Onsager's bound for 106 line charges in a round harmonic trap

106 classical line charges (or point vortices) move in a plane: 6 of kind A (charge q = 1, stiffness s = 1), 50 of kind B (charge q = 1, stiffness s = 4) and 50 of kind C (charge q = 3, stiffness s = 8). A pair at distance r has the energy −qq′ ln r, and the trap gives each particle qsρ²/2, where ρ is its distance from the centre. Enclose the lowest energy E₀.

Bounds are rounded outwards (lower ones down, upper ones up). Percentage gaps come from the printed bounds.

Onsager's idea is to smear each charge over a disc of radius a. By Newton's theorem that can only lower the repulsions, and it adds the self-energy q²(1/8 − ½ ln a). The result is a charged fluid, whose energy is convex in its density, so it can't lie below the fluid's equilibrium.

The fluid. A layer that encloses the charge y balances at ρ² = y/s, and adds (y/2)(1 − ln(y/s)) per unit charge, whose integral is y²(3/8 − ¼ ln(y/s)). Stiffer kinds lie inside, with empty gaps between them.
kind | y | ρ | energy
C | 0 to 150 | 0 to 4.33 | −8050.465
B | 150 to 200 | 6.124 to 7.071 | −12170.812
A | 200 to 206 | 14.142 to 14.353 | −2626.765
The total is −22848.042.

Smearing also raises a particle's trap energy by (1/4)qsa². The two costs are least at a² = q/s, when the disc has the fluid's density, and then total q²(3/8 − ½ ln a). The table uses the unrounded a.
kind | a | cost each | cost in all
A | 1 | 0.375 | 2.250
B | 0.5 | 0.72157 | 36.079
C | 0.6124 | 5.58187 | 279.094
Subtracting 317.423 gives E₀ ≥ −23165.47.

The best of 214 numerical descents gives −23165.47 ≤ E₀ ≤ −23157.92. Its particles lie at these ρ:
kind | fluid | crystal | 2a | median distance to the nearest particle of any kind
A | 14.14–14.35 | 6 at 14.23 | 2.00 | 7.64
B | 6.12–7.07 | 50 at 6.60–6.61 | 1.00 | 0.83
C | 0.00–4.33 | 4 at 0.74–0.78, 10 at 1.69–1.88, 15 at 2.75–2.93, 21 at 3.78–3.85 | 1.22 | 1.07

Overlapping discs account for 5.8% of the gap (uncertified, from unrounded values): 50 BB pairs within 1.00, the closest at 0.83 (1.5%) and 93 CC pairs within 1.22, the closest at 1.04 (4.3%). The rest is the smeared crystal's energy above the fluid's. Relative to Σq² = 506, the gap is 1.5%. Other shapes, each at its best size, do no better:
smearing | lower bound | gap
hollow rings | −23189.9 | 6.3%
Gaussian clouds | −23175.3 | 3.4%
discs of one radius, 0.6 | −23167.08 | 1.8%